The best order of 4 unequal ions in a quartic well

4 classical particles move on the x axis: 1 of kind A (charge q = 1, trap energy 0.25x⁴), 1 of kind B (charge q = 3, trap energy 0.75x⁴), 1 of kind C (charge q = 6, trap energy 1.5x⁴) and 1 of kind D (charge q = 9, trap energy 2.25x⁴). A pair at distance r adds qq′/r. Find the order in the ground state, and enclose its energy E₀.

Bounds, including the cost of other orders, are rounded outwards (lower ones down, upper ones up), and the closest rival's energy down and its slack up. Percentages come from the printed bounds.

In a fixed order each pair energy is convex in x′ − x, so it lies above its tangent at trial positions, a constant force qq′/r². The particles then decouple. With G the net force on one from the others, minimizing qx⁴/4 − Gx gives E ≥ E_trial − Σ [qx⁴/4 − Gx + ¾(G⁴/q)^(1/3)] for that whole order. Take CBAD at −1.55, −0.43, 0.28, 1.36. For each later particle, a row gives the distance, the pair energy and the force on that particle.
C₁ | 1.12, 16.0714, 14.349 | 1.83, 3.2787, 1.792 | 2.91, 18.5567, 6.377
B₂ | 0.71, 4.2254, 5.951 | 1.79, 15.0838, 8.427
A₃ | 1.08, 8.3333, 7.716
particle | G | qx³ | slack
C₁ | −22.518 | −22.343 | 0.00035
B₂ | −0.029 | −0.239 | 0.018
A₃ | 0.027 | 0.022 | 5.2×10⁻⁵
D₄ | 22.52 | 22.639 | 0.00014
The rows' pair energies sum to 37.9068 + 19.3092 + 8.3333, and the trap adds 16.3825. The minimum for CBAD is therefore in [81.913, 81.932].

trial for CBAD | lower | upper | gap/E₀
equal spacing 1 from −1.6, matched to the equilibrium | 61 | 84 | 28%
equilibrium rounded to 0.1 | 81.22 | 82.13 | 1.1%
equilibrium rounded to 0.01 | 81.913 | 81.932 | 0.023%
equilibrium rounded to 0.001 | 81.93095 | 81.93125 | 0.00037%

The closest rival, CABD, taken at −1.55, −0.7, −0.02, 1.36, has the unbalanced forces −0.027, 0.039, −0.0004, 0.036, so it can't go below its energy less its slack, 82.141 − 0.001 = 82.14. Certifying all 12 orders (up to reflection) at their equilibria, in interval arithmetic, took under 0.01 s.
rank | order | spacings | E, at least
1 | CBAD | 1.12, 0.71, 1.08 | 81.93124
2 | CABD | 0.85, 0.68, 1.38 | 82.141
3 | ACBD | 0.86, 1.19, 1.42 | 82.164
4 | ADBC | 1.02, 1.46, 1.17 | 82.663
5 | BCAD | 1.08, 0.98, 1.14 | 82.832
6 | ABCD | 0.64, 1.10, 1.76 | 83.93
7 | ADCB | 1.03, 1.81, 1.10 | 83.94
8 | BACD | 0.61, 0.84, 1.75 | 84.12
9 | BDAC | 1.26, 1.17, 0.93 | 84.76
10 | ACDB | 0.88, 1.79, 1.28 | 85.27
11 | ABDC | 0.64, 1.31, 1.72 | 86.13
12 | BADC | 0.63, 1.03, 1.71 | 86.22
The first equilibrium's energy is at most 81.93125. So 81.93124 ≤ E₀ ≤ 81.93125, and the ground state is CBAD. Any inequivalent order costs at least 0.20 more, about 0.24% of E₀.